Weighted clusters for the spin-1/2 ring-exchange model on the pendant-spin square-kagome lattice, J = (1, 1, 1, 1), K = 0.05

Spins 1/2 sit on the infinite square-kagome lattice with one extra site hanging from every site. Its 2D cell has twelve sites (A1, A2, B1 to B4, C1, C2, D1 to D4), and B3(0,−1) is B3 shifted by (0,−1) cells. Each cell's 18 bonds form four symmetry classes:
class 1, J₁ = 1: A1–B1, A1–B2, A1–B3(0,−1), A1–B4(0,−1), A2–B1(−1,0), A2–B2, A2–B3(−1,0), A2–B4 (making a connected net)
class 2, J₂ = 1: B1–B2, B1–B3, B2–B4, B3–B4 (making squares)
class 3, J₃ = 1: A1–C2, A2–C1 (to the pendant sites, making dimers)
class 4, J₄ = 1: B1–D1, B2–D3, B3–D4, B4–D2 (to the pendant sites, making dimers)
H = Σ J Sᵢ·Sⱼ + K Σ R counts each bond once, with K = 0.05 and ħ = 1. Each cell has a term R on the ring B1–B2–B4–B3. It is the cyclic permutation of the four spins plus its inverse. Bound the ground-state energy per site, e.

Bounds are rounded outwards (lower ones down, upper ones up). Gaps and percentages come from the printed numbers.

Let c₁, c₂, c₃, c₄ be the means of ⟨S·S⟩ over each class and r that of ⟨R⟩ over the rings. Then e = (2/3)c₁ + (1/3)c₂ + (1/6)c₃ + (1/3)c₄ + (1/240)r. One bond has S·S = −3/4, 1/4 at total spin 0, 1, with levels −0.75, 0.25. R lies between −2 and 2. Term by term, e ≥ −(3/2) × 0.75 − (1/12) × 0.1 > −1.1334.

Any state bounds e from above. These repeat a unit along the given cell vectors, perhaps with commuting or disjoint gates on top, so that interval arithmetic can evaluate them on the infinite lattice.
optimized unit | repeated by | e ≤
24 unentangled spins | (1,1) (1,−1) | −0.2505
one 12-site cluster | (1,0) (0,1) | −0.4345
one 12-site cluster joined by two 4-site gates | (1,0) (0,1) | −0.4460

For Anderson's cluster bound, spread one cell's total couplings, 8 for c₁, 4 for c₂, 2 for c₃, 4 for c₄ and 0.05 for r, over the matching terms in a cluster, to make an operator W. Averaged over its symmetry copies, ⟨W⟩ = 12e in the ground state, so e ≥ λ/12 for its lowest eigenvalue λ. The weights can be tuned, and other terms added with weights that cancel over equivalent places, since neither changes that average. These are five of 38 clusters tried with tuned weights, each the best trade-off of bound and simplicity in its size range, except IV, picked as a weaker contrast:
I, a class-1 bond with its seven neighbours and one further site: A1, B1, B2, B3, A2(1,0), B3(0,−1), B4(0,−1), C2, D1, B4
II, a triangle with its nine neighbours: A1, B1, B2, C2, B3, B4, A2, A2(1,0), B3(0,−1), B4(0,−1), D1, D3
III, a class-1 bond with its seven neighbours and four further sites: A1, B1, B2, B3, A2(1,0), B3(0,−1), B4(0,−1), C2, D1, B4, A2, D3, D4
IV, a class-2 bond with its seven neighbours and four further sites: B1, B2, A1, B3, B4, A1(0,1), C2, A2, A2(1,0), D1, D3, C1, C1(1,0)
V, a triangle with its nine neighbours and two further sites: A1, B1, B2, C2, B3, B4, A2, A2(1,0), B3(0,−1), B4(0,−1), D1, D3, D2, D4

The table has certified lower bounds on e, with the number of free weights in brackets. The gap is from a row's best bound to the best trial state's energy, relative to 0.4470, that state's depth below the infinite-temperature energy 1/960.
cluster | sites | bonds by class | equal weights | tuned weights | added pair terms | gap | seconds
I | 10 | 6+5+1+1 | −0.5849 | −0.4666 (9) | −0.4653 (23) | 4.3% | 0.4
II | 12 | 8+5+1+2 | −0.5678 | −0.4639 (6) | −0.4632 (11) | 3.8% | 0.7
III | 13 | 8+5+1+3 | −0.5302 | −0.4622 (13) | −0.4606 (49) | 3.3% | 10
IV | 13 | 8+4+3+2 | −0.5076 | −0.4716 (6) | −0.4704 (22) | 5.5% | 2
V | 14 | 8+5+1+4 | −0.5095 | −0.4620 (7) | −0.4603 (20) | 3.2% | 3
On V, tuned weights close 75% of the gap from −0.5095 and added pair terms 2.7%. The 12 sites of II beat the 13 of IV by 0.0072.

Number the sites of III from 1 to 13. Each row's terms share its weight evenly.
for | terms | equal weight | mean in a ground state of that W | tuned weight
c₁ | 1–2 | 1 | −0.101 | 2.184
c₁ | 1–3 | 1 | −0.105 | 1.906
c₁ | 1–6 | 1 | 0.000 | 0.869
c₁ | 1–7 | 1 | 0.000 | 0.869
c₁ | 2–5 | 1 | −0.247 | 1.003
c₁ | 3–11 | 1 | −0.063 | 0.672
c₁ | 4–5 | 1 | −0.254 | 0.311
c₁ | 10–11 | 1 | −0.700 | 0.186
c₂ | 2–3 | 0.8 | −0.096 | 2.027
c₂ | 2–4 | 0.8 | −0.016 | 1.036
c₂ | 3–10 | 0.8 | 0.042 | 0.695
c₂ | 4–10 | 0.8 | −0.182 | −0.006
c₂ | 6–7 | 0.8 | −0.750 | 0.248
c₃ | 1–8 | 2 | −0.720 | 2
c₄ | 2–9 | 4/3 | −0.642 | 2.264
c₄ | 3–12 | 4/3 | −0.714 | 1.631
c₄ | 4–13 | 4/3 | −0.631 | 0.105
r | 2–3–10–4 | 0.05 | 0.005 | 0.05
Equal weights let c₁ be −0.700 on 10–11 but 0.000 on the equivalent 1–7. Tuning gives these two terms the weights 0.19 and 0.87, and both means become −0.159 in a mixture of the tuned W's lowest states. For total Sᶻ = 1/2, 3/2, 5/2, 7/2, 9/2, W's lowest levels are −5.5459, −5.5086, −5.4215, −5.2014, −3.7506, and no other sector goes below the least of them. With these rounded weights, interval Cholesky factorization proves W ≥ −5.5459, so e ≥ −0.4622.

That optimum still tells apart operators that the lattice makes equivalent. Added terms equalize the set below, the best of up to four tried, using five of the 36 further free weights.
added terms | mean beforehand | weight
S·S on 1–4 | 0.040 | −0.0269
S·S on 1–10 | 0.074 | 0.074
S·S on 2–11 | 0.043 | −0.0454
S·S on 3–5 | 0.034 | −0.0163
S·S on 4–11 | 0.094 | 0.0137
S·S on 5–10 | 0.180 | 0.0009
The 18 earlier weights are now 2.0922, 2.0119, 0.8783, 0.8784, 0.87, 0.7556, 0.3009, 0.2127, 2.003, 0.9463, 0.8088, −0.001, 0.2429, 2, 2.0395, 1.8431, 0.1174, 0.05. With this rounding, W ≥ −5.5436, so e ≥ −0.4620, a gain of 0.0002. The table's −0.4606 comes from a separate certificate, with all 49 free weights tuned to seven decimals.

The best lower bound is the table's entry for V with added pair terms, whose certificate isn't printed. So −0.4603 ≤ e ≤ −0.4460, which is 0.1955 to 0.2098 below the unentangled state's −0.2505. Diagonalizing 12 sites with periods (1,0) (0,1) gives an uncertified −0.4491.
uncertified mean | optimum of cluster V | best trial state | difference × coefficient in e
c₁ | −0.1558 | −0.1038 | 0.0347
c₂ | −0.1302 | −0.1645 | −0.0114
c₃ | −0.6157 | −0.6634 | −0.0080
c₄ | −0.6294 | −0.6332 | −0.0013
r | −0.1333 | −0.0955 | 0.0002
The last column adds up to 0.0142, which differs from cluster V's gap of 0.0143 owing to rounding.

Retuning cluster III, without added terms, at other values of K gives these bounds, beside some of its uncertified means:
K | e ≥ | r
−0.55 | −0.4856 | 0.99
−0.35 | −0.4716 | 0.67
−0.15 | −0.4635 | 0.29
0.25 | −0.4686 | −0.55
0.45 | −0.4802 | −0.84
0.85 | −0.5169 | −1.36
Used as a trial state at another K, the original ground state has energy e + ((1/12)r)(K − 0.05), which can't be below that row's bound. Since e ≤ −0.4460, K = 0.45 gives r ≥ (−0.4802 + 0.4460)/(1/30) ≥ −1.026 and K = −0.35 gives r ≤ (−0.4716 + 0.4460)/(−1/30) ≤ 0.768.